Closed-walk bounds for the Γ-matrix Kitaev model on a four-coordinated trigonal net, K = (3, 2, 3)

Spins 3/2, each with five anticommuting Hermitian matrices Γ that square to 1, sit on an infinite four-coordinated trigonal net. Its 3D cell has twelve sites (A1 to A12), and A12(0,1,−1) is A12 shifted by (0,1,−1) cells. Each cell's 24 bonds form three symmetry classes:
class 1, K₁ = 3: A1–A8, A2–A12(0,1,−1), A3–A9(1,−1,0), A4–A10(1,0,0), A5–A11, A6–A7 (making dimers)
class 2, K₂ = 2: A1–A2, A3–A5(0,0,−1), A4–A6, A7–A10(1,0,1), A8–A12(0,0,−1), A9–A11 (making dimers)
class 3, K₃ = 3: A1–A3, A1–A4, A2–A5(−1,1,−1), A2–A6(−1,0,−1), A3–A6(0,−1,0), A4–A5, A7–A9, A7–A12(0,1,0), A8–A9(0,−1,0), A8–A10, A10–A11, A11–A12 (making hexagons)
A site uses a different Γ for each of its bonds in H = Σ K ΓᵢΓⱼ. Bound the ground-state energy per site, e, without assuming a flux sector.

Bounds are rounded outwards (lower ones down, upper ones up), and any percentage after “over” down. Gaps come from the printed bounds.

Kitaev's mapping turns H into free Majorana fermions with conserved bond signs uᵢⱼ = −uⱼᵢ = ±1. For the best signs, e = −⟨|ε|⟩/2, averaged over the eigenvalues ε of Mᵢⱼ = iKuᵢⱼ. Row sums show |ε| ≤ 11. The moments μₙ = ⟨εⁿ⟩ count closed walks, and odd loops cancel against their reverses. Let w₁, w₂, w₃ be the mean product of iu around these loops, from −1 (π flux) to 1:
w₁: A1–A4–A5–A11–A10–A8, six hexagons a cell
w₂: A4–A5–A11–A9–A7–A6, six hexagons a cell
w₃: A1–A3–A6(0,−1,0)–A2(1,−1,1)–A5–A4, two hexagons a cell
With ΣK² = 31 at A1,
  μ₂ = 31
  μ₄ = 1663
  μ₆ = 105283 + 4374w₁ + 1944w₂ + 1458w₃
  μ₈ = 7245247 + 769824w₁ + 368064w₂ + 256608w₃ + 244944v
where −1 ≤ v ≤ 1 averages the 60 further loops a cell that 8 steps can trace.

Cauchy–Schwarz gives e ≥ −√μ₂/2 ≥ −2.7839. An even polynomial that touches t = |ε| from above at 4 and 9 uses more:
  265680 + 26365t² − 230t⁴ + t⁶ − 158184t = (t − 4)²(t − 9)²(205 + 26t + t²) ≥ 0.
Averaging gives 158184⟨|ε|⟩ ≤ 805788 + 4374w₁ + 1944w₂ + 1458w₃, which is at most 813564, at w₁ = 1, w₂ = 1 and w₃ = 1. So e ≥ −22599/8788 > −2.5716.

For a trial sector, take u = 1 along each bond as listed, but −1 on A6–A7, A3–A5(0,0,−1), A8–A12(0,0,−1), A6(0,0,1)–A7(0,0,1), A1(0,0,1)–A3(0,0,1), A2(0,0,1)–A5(−1,1,0), A8(0,0,1)–A9(0,−1,1) and A11(0,0,1)–A12(0,0,1), repeated by (1,0,0), (1,−1,2) and (0,1,0). Then w₁ = 1, w₂ = 1 and w₃ = −1, and this sector has μ₄ = 1663 and μ₆ = 110143. Hölder's inequality gives e ≤ −√(μ₂³/μ₄)/2 ≤ −2.1162, and polynomials under |ε| of degree 8, 12 and 32 give −2.3880, −2.4671 and −2.5119. An uncertified band sum is −2.5148.

Any even polynomial above |ε| on [0, 11] bounds e from below once every loop is given its worst flux. A linear program picks one of each degree, and Sturm's theorem checks it. The last two columns describe the uncertified optimum, and like the gap they use the loop relations.
degree | loop types | e ≥ | with loop relations | relative gap to −2.5119 | touches at t | w₁, w₂, w₃
2 | 0 | −2.7839 | −2.7839 | 11% | 5.6 | –
4 | 0 | −2.6549 | −2.6549 | 5.7% | 4.8, 11.0 | –
6 | 3 | −2.5690 | −2.5690 | 2.3% | 3.8, 8.6 | 1, 1, 1
8 | 8 | −2.5615 | −2.5497 | 1.5% | 3.4, 7.9, 11.0 | 1, 1, 1
10 | 29 | −2.5571 | −2.5279 | 0.64% | 2.9, 6.4, 9.1 | 1, 1, −0.64
12 | 133 | −2.5571 | −2.5252 | 0.53% | 2.9, 6.0, 8.8, 11.0 | 1, 1, −1
The 2600 loop relations at degree 12 are among the linear inequalities that follow when two loops' signs fix that of a third.

The best lower bound is the table's entry for degree 12 with loop relations, from a separate polynomial that isn't printed. So −2.5252 ≤ e ≤ −2.5119. At degree 12 with the loop relations, w₁ ≤ 0.38 would force e ≥ −2.5116, so over 69% of those hexagons have zero flux; and w₂ ≤ −0.51 would force e ≥ −2.5117, so over 24% of those hexagons have zero flux. The 0.0133 between the bounds is too wide for this energy argument to fix the sign of w₂ or w₃.